Josephson array at offset charge 1/2 on the simple orthorhombic lattice: moment bootstrap

On the infinite simple orthorhombic lattice, each site has a phase θ and an integer charge n = −i∂/∂θ. A site has 2 a-axis bonds, 2 b-axis bonds and 2 c-axis bonds. With ν = n − 1/2 and θ_ij = θ_i − θ_j,
H = ½ Σ ν_i² + (1/12) Σ_⟨ij⟩ ν_i ν_j − 0.2 Σ_a-axis cos θ_ij − 0.05 Σ_b-axis cos θ_ij − 0.4 Σ_c-axis cos θ_ij.
Bound the ground-state energy per site, e.

Bounds and proved ranges are rounded outwards (lower ends down, upper ends up). Gaps come from the rounded bounds.

A first lower bound is an uncertainty relation. Let C + iS = 0.2 Σ_a-axis exp i(θ − θ_j) + 0.05 Σ_b-axis exp i(θ − θ_j) + 0.4 Σ_c-axis exp i(θ − θ_j) around a site, so that C² + S² ≤ 1.69. For A = ν − i(3/4)S, A†A ≥ 0 reads ν² ≥ ¾C − (9/16)S². Using 2ν_i ν_j ≥ −ν_i² − ν_j², a site's energy is at least ¼ν² − ½C ≥ (9/64)C² − (5/16)C − 1521/6400, so e ≥ −0.412. Using instead ν² ≥ 1/4 and C ≤ 1.3 gives −0.5875.

Trial states give the upper bounds −0.147 from a mean-field product with ⟨n⟩ = 0.50 and |⟨exp iθ⟩| = 0.75; −0.161 from a product of clusters of 4 sites.

The bootstrap works with the moments of a large periodic lattice's ground state, which stays a ground state when averaged over the space group, complex conjugation, the global phase and (θ, ν) → (−θ, −ν). Let 1 be a neighbour of site 0 across an a-axis bond, 2 be a neighbour across a b-axis bond and 3 be a neighbour across a c-axis bond, and average over the choices. Products are Weyl-ordered. Then
e = ½⟨ν²⟩ + (1/12)⟨ν₀ν₁⟩ + (1/12)⟨ν₀ν₂⟩ + (1/12)⟨ν₀ν₃⟩ − 0.2⟨cos(θ₀ − θ₁)⟩ − 0.05⟨cos(θ₀ − θ₂)⟩ − 0.4⟨cos(θ₀ − θ₃)⟩.
Minimizing this under constraints that the ground state obeys gives a lower bound. For any operators O, the matrix ⟨O†O′⟩ is positive (positivity), and ⟨[H, O]⟩ = 0 (stationarity). As no O can lower the energy, the matrix G(O, O′) = ½⟨O†[H, O′] + O′†[H, O]⟩ is positive too (stability). For example,
G(ν, ν) = 0.2⟨cos(θ₀ − θ₁)⟩ + 0.05⟨cos(θ₀ − θ₂)⟩ + 0.4⟨cos(θ₀ − θ₃)⟩
G(exp(iθ), exp(iθ)) = 1/2

The first rung is positivity for the operators 1, ν₀, and ν_j and exp ±iθ_0j for the 6 neighbours j of site 0. Later rungs add stationarity and stability, which grow with the moments in use, and these groups of operators (not counting any that the first rung has):
phases (25 operators): exp iθ within two steps
two-step (66 operators): exp iθ_ik for two-step paths ijk that contain site 0
doubles (12 operators): exp 2iθ_ij on bonds at site 0
kicks (38 operators): exp iθ_i times 1, ν_i, ν_j or exp iθ_ij on the same bonds
currents (24 operators): ν_i exp ±iθ_ij there
integers: ⟨O†N(N − 1)O′⟩ is positive for phase factors O, as N = n₀ or n₀ + n_j is a whole number
Each dual certificate is checked in interval arithmetic. Its residual is controlled by a priori bounds from ⟨ν²⟩ ≤ 3.4, which holds because e is at most the energy of n = 0.

Each row keeps the earlier constraints. Where there was a choice, the first column shows the gap that each candidate would leave, and the best was taken. Gaps to −0.161 are relative to the best trial state's gain over the state n = 0, which is 3/16 + 0.161 ≈ 0.349.
gap if added | added | moments | largest matrix | e ≥ | gap | seconds (other candidates excluded)
– | first rung | 28 | 20 | −0.285 | 36% | 0.01
phases 36%, two-step 27%, doubles 23%, kicks 20%, currents 20%, integers 36%, stationarity 36%, stability 36% | kicks | 100 | 38 | −0.231 | 20% | 0.04
phases 17%, two-step 19%, doubles 20%, currents 20%, integers 20%, stationarity 20%, stability 19% | phases | 161 | 56 | −0.222 | 17% | 0.09
two-step 17%, doubles 17%, currents 17%, integers 17%, stationarity 17%, stability 17% | stability | 1538 | 56 | −0.219 | 17% | 3
two-step 17%, doubles 17%, currents 16%, integers 17%, stationarity 16% | stationarity | 1538 | 56 | −0.218 | 16% | 4
two-step 16%, doubles 15%, currents 16%, integers 16% | doubles | 1571 | 56 | −0.215 | 15% | 4
two-step 15%, currents 15%, integers 15% | two-step | 1754 | 98 | −0.214 | 15% | 6
currents 14%, integers 15% | currents | 2849 | 122 | −0.209 | 14% | 23
– | integers | 3275 | 122 | −0.208 | 13% | 38
The last rung has 130 stationarity equations. Its gap is 15% without currents, 15% without two-step, 15% without doubles, 14% without stationarity, 14% without stability, 14% without integers and still 13% without phases or without kicks.

Some optimal moments of the first and last rungs follow. They are uncertified, and quantities at an optimum use their unrounded values. Extremizing a moment on the last rung, with the energy held below the best trial state's, proves a range for it. A dash marks a first-rung moment that isn't in e, or a range that wasn't calculated.
moment | first rung | last rung | proved range
⟨ν²⟩ | 0.27 | 0.42 | 0.30 to 0.70
⟨cos(θ₀ − θ₁)⟩ | 0.61 | 0.59 | 0.25 to 0.68
⟨cos(θ₀ − θ₂)⟩ | 0.58 | 0.54 | −0.47 to 0.67
⟨cos(θ₀ − θ₃)⟩ | 0.639 | 0.624 | –
⟨ν₀ν₁⟩ | −0.043 | −0.092 | –
⟨cos(2θ₀ − 2θ₁)⟩ | – | 0.119 | –
In all, −0.208 ≤ e ≤ −0.161. Fitted to the last rung's moments, the operator A ≈ ν₀ − 0.25i Σ_a-axis sin θ_0j − 0.14i Σ_b-axis sin θ_0j − 0.39i Σ_c-axis sin θ_0j + 0.077i Σ_a-axis sin 2θ_0j + 0.053i Σ_b-axis sin 2θ_0j + 0.11i Σ_c-axis sin 2θ_0j has ⟨A†A⟩ = 0.010 before rounding, against 0.42 for its first term alone, so its square is a nearly tight constraint.

With kicks, phases, stability, stationarity and doubles added, at other Josephson couplings:
factor | e ≥ | trial state's e | ⟨ν²⟩
1/4 | −0.010 | 0.057 | 0.007 to 0.39
1/2 | −0.054 | 0.007 | 0.02 to 0.54
2 | −0.644 | −0.580 | 0.52 to 0.99
4 | −1.638 | −1.555 | 0.89 to 1.33